A sum of squares for the Hubbard model on a graph of six sites and eight bonds

The operator cᵢσ removes an electron of spin σ, with nᵢσ = c†ᵢσcᵢσ and nᵢ = nᵢ↑ + nᵢ↓. Summing over both spins, over all sites and over the bonds 1–2, 1–3, 2–4, 2–5, 3–4, 3–5, 4–6, 5–6, H = −Σ t(c†ᵢσcⱼσ + h.c.) + Σ U nᵢ↑nᵢ↓. There are N particles. Enclose the lowest eigenvalue E₀ for
  (a) t = 1; U = 2; N = 6
  (b) t = 1; U = 4; N = 2

Bounds are rounded outwards (lower ones down, upper ones up). Unless stated otherwise, percentages come from the rounded numbers as printed.

(a) The aim is to write the energy as a constant plus squares A†A, whose means cannot be negative. H is unchanged by complex conjugation, ↑ ↔ ↓ and the site permutations (1 6)(2 4 3 5) and (2 3). Average the ground state over the group that these generate, and write ≃ between operators that then have equal means. Then H ≃ −16c†₁↑c₂↑ − 16c†₂↑c₄↑ + 4n₁↑n₁↓ + 8n₂↑n₂↓. Take
  A₁ = 4c₂↑ + 4c₃↑ − 6c₄↑ − 7c₅↑ + 8c₆↑ + 3n₄↓c₄↑ − 7n₅↓c₅↑
    A₁†A₁ = 16n₂↑ + 16n₃↑ + 36n₄↑ + 49n₅↑ + 64n₆↑ − 27n₄↑n₄↓ + 147n₅↑n₅↓ + (16c†₂↑c₃↑ − 24c†₂↑c₄↑ − 28c†₂↑c₅↑ + 32c†₂↑c₆↑ − 24c†₃↑c₄↑ − 28c†₃↑c₅↑ + 32c†₃↑c₆↑ + 42c†₄↑c₅↑ − 48c†₄↑c₆↑ − 56c†₅↑c₆↑ + 12n₄↓c†₂↑c₄↑ + 12n₄↓c†₃↑c₄↑ − 21n₄↓c†₄↑c₅↑ + 24n₄↓c†₄↑c₆↑ − 28n₅↓c†₂↑c₅↑ − 28n₅↓c†₃↑c₅↑ + 42n₅↓c†₄↑c₅↑ − 56n₅↓c†₅↑c₆↑ − 21n₄↓n₅↓c†₄↑c₅↑ + h.c.) ≃ 64n₁↑ + 117n₂↑ − 208c†₁↑c₂↑ + 128c†₁↑c₄↑ + 116c†₂↑c₃↑ − 208c†₂↑c₄↑ + 120n₂↑n₂↓ − 64n₂↑c†₁↓c₂↓ + 42n₂↑c†₂↓c₃↓ − 64n₂↑c†₂↓c₄↓ − 42n₂↑n₃↑c†₂↓c₃↓
  A₂ = 8c†₁↑ + 14c†₂↑ + 3c†₃↑ + 4c†₄↑ + 4c†₅↑ − 7n₂↓c†₂↑ + 3n₃↓c†₃↑
    A₂†A₂ = 301 − 64n₁↑ − 196n₂↑ − 147n₂↓ − 9n₃↑ + 27n₃↓ − 16n₄↑ − 16n₅↑ + 147n₂↑n₂↓ − 27n₃↑n₃↓ − (112c†₁↑c₂↑ + 24c†₁↑c₃↑ + 32c†₁↑c₄↑ + 32c†₁↑c₅↑ + 42c†₂↑c₃↑ + 56c†₂↑c₄↑ + 56c†₂↑c₅↑ + 12c†₃↑c₄↑ + 12c†₃↑c₅↑ + 16c†₄↑c₅↑ − 56n₂↓c†₁↑c₂↑ − 21n₂↓c†₂↑c₃↑ − 28n₂↓c†₂↑c₄↑ − 28n₂↓c†₂↑c₅↑ + 24n₃↓c†₁↑c₃↑ + 42n₃↓c†₂↑c₃↑ + 12n₃↓c†₃↑c₄↑ + 12n₃↓c†₃↑c₅↑ − 21n₂↓n₃↓c†₂↑c₃↑ + h.c.) ≃ 301 − 64n₁↑ − 357n₂↑ − 272c†₁↑c₂↑ − 128c†₁↑c₄↑ − 116c†₂↑c₃↑ − 272c†₂↑c₄↑ + 120n₂↑n₂↓ + 64n₂↑c†₁↓c₂↓ − 42n₂↑c†₂↓c₃↓ + 64n₂↑c†₂↓c₄↓ + 42n₂↑n₃↑c†₂↓c₃↓
  A₃ = 1 − n₆↑ − n₆↓ (a G condition, as squares of one-body operators are called)
    A₃² = 1 − n₆↑ − n₆↓ + 2n₆↑n₆↓ ≃ 1 − 2n₁↑ + 2n₁↑n₁↓
  (Σn − 6) ≃ −6 + 4n₁↑ + 8n₂↑, whose mean is 0
Let W = A₁†A₁ + A₂†A₂ + 60A₃² + 30(Σn − 6), and compare it with the energy term by term:
operator | coefficient in W | in 30H
c†₁↑c₂↑ | −208 − 272 = −480 | −480
c†₂↑c₄↑ | −208 − 272 = −480 | −480
n₁↑n₁↓ | 60·2 = 120 | 120
n₂↑n₂↓ | 120 + 120 = 240 | 240
n₂↑ | 117 − 357 + 30·8 = 0 | 0
c†₂↑c₃↑ | 116 − 116 = 0 | 0
c†₁↑c₄↑ | 128 − 128 = 0 | 0
n₂↑c†₂↓c₄↓ | −64 + 64 = 0 | 0
n₂↑c†₂↓c₃↓ | 42 − 42 = 0 | 0
n₁↑ | 64 − 64 + 60·(−2) + 30·4 = 0 | 0
n₂↑c†₁↓c₂↓ | −64 + 64 = 0 | 0
n₂↑n₃↑c†₂↓c₃↓ | −42 + 42 = 0 | 0
1 | 301 + 60 + 30·(−6) = 181 | 0
So 30H ≃ W − 181. As ⟨W⟩ ≥ 0, E₀ ≥ −181/30 ≥ −6.0334.

For an upper bound, fill the orthogonal orbitals (0, 1, −1, 1, −1, 0), (3, 1, 1, −1, −1, −3) and (2, 3, 3, 3, 3, 2) with both spins. Then γᵢⱼ = ⟨c†ᵢcⱼ⟩ for one spin is the sum of vᵢvⱼ/|v|² over the orbitals v, so γ₁₁ = γ₂₂ = γ₃₃ = γ₄₄ = γ₅₅ = γ₆₆ = 1/2, γ₁₂ = γ₁₃ = γ₄₆ = γ₅₆ = 3/11, γ₂₄ = γ₃₅ = 9/22, γ₂₅ = γ₃₄ = −1/11. By Wick's theorem, ⟨nᵢnⱼ⟩ = γᵢᵢγⱼⱼ − γᵢⱼ², without the last term for opposite spins, so ⟨n₁↑n₁↓⟩ = ⟨n₂↑n₂↓⟩ = ⟨n₃↑n₃↓⟩ = ⟨n₄↑n₄↓⟩ = ⟨n₅↑n₅↓⟩ = ⟨n₆↑n₆↓⟩ = 1/4. This gives −16·(3/11) − 8·(9/22) − 8·(−1/11) = −76/11 from the hopping and 12·(1/4) = 3 from the interaction. So ⟨H⟩ = −43/11 ≤ −3.9090.

Hence −6.0334 ≤ E₀ ≤ −3.9090, a gap of 31% of the energy that the trial state gains by hopping (6.909). Numerically (uncertified) E₀ ≈ −4.8758, so the lower bound has 54% of the slack.

(b) Average as before. Then H ≃ −16c†₁↑c₂↑ − 16c†₂↑c₄↑ + 8n₁↑n₁↓ + 16n₂↑n₂↓. Take
  A₁ = n₂↑ − c†₂↑c₄↑ (a G condition)
    A₁†A₁ = n₂↑ + n₄↑ − n₂↑n₄↑ − (c†₂↑c₄↑ + h.c.) ≃ 2n₂↑ − 2c†₂↑c₄↑ − n₂↑n₄↑
  A₂ = 3n₃↑ − 4c†₃↑c₁↑ (a G condition)
    A₂†A₂ = 16n₁↑ + 9n₃↑ − 16n₁↑n₃↑ − (12c†₁↑c₃↑ + h.c.) ≃ 16n₁↑ + 9n₂↑ − 24c†₁↑c₂↑ − 16n₁↑n₂↑
  (Σn − 2) ≃ −2 + 4n₁↑ + 8n₂↑, whose mean is 0
Let W = 96A₁†A₁ + 8A₂†A₂ − 33(Σn − 2):
operator | in W | in 12H
c†₁↑c₂↑ | 8·(−24) = −192 | −192
c†₂↑c₄↑ | 96·(−2) = −192 | −192
n₁↑n₁↓ | 0 | 96
n₂↑n₂↓ | 0 | 192
n₂↑ | 96·2 + 8·9 − 33·8 = 0 | 0
n₂↑n₄↑ | 96·(−1) = −96 | 0
n₁↑ | 8·16 − 33·4 = −4 | 0
n₁↑n₂↑ | 8·(−16) = −128 | 0
1 | −33·(−2) = 66 | 0
So 12H ≃ W − 66 + 4n₁↑ + 96n₁↑n₁↓ + 128n₁↑n₂↑ + 192n₂↑n₂↓ + 96n₂↑n₄↑. As ⟨W⟩ ≥ 0 and products of n's have means in [0, 1] and the other terms in [−½, ½], E₀ ≥ −11/2 = −5.5.

For an upper bound, fill the orbital (3, 4, 4, 4, 4, 3) with both spins. Then γ₁₁ = γ₆₆ = 9/82, γ₂₂ = γ₃₃ = γ₄₄ = γ₅₅ = γ₂₄ = γ₂₅ = γ₃₄ = γ₃₅ = 8/41, γ₁₂ = γ₁₃ = γ₄₆ = γ₅₆ = 6/41. By Wick's theorem, ⟨n₁↑n₁↓⟩ = ⟨n₆↑n₆↓⟩ = 81/6724, ⟨n₂↑n₂↓⟩ = ⟨n₃↑n₃↓⟩ = ⟨n₄↑n₄↓⟩ = ⟨n₅↑n₅↓⟩ = 64/1681. This gives −16·(6/41) − 16·(8/41) = −224/41 from the hopping and 8·(81/6724) + 16·(64/1681) = 1186/1681 from the interaction. So ⟨H⟩ = −7998/1681 ≤ −4.7578.

Hence −5.5 ≤ E₀ ≤ −4.7578, a gap of 14% of the energy that the trial state gains by hopping (5.463). Numerically E₀ ≈ −5.0193, so the lower bound has 65% of the slack. Of the unrounded lower bound's slack in the ground state, in shares rounded to add up, the squares in turn hold 23%, 13%, and the leftover terms 64%.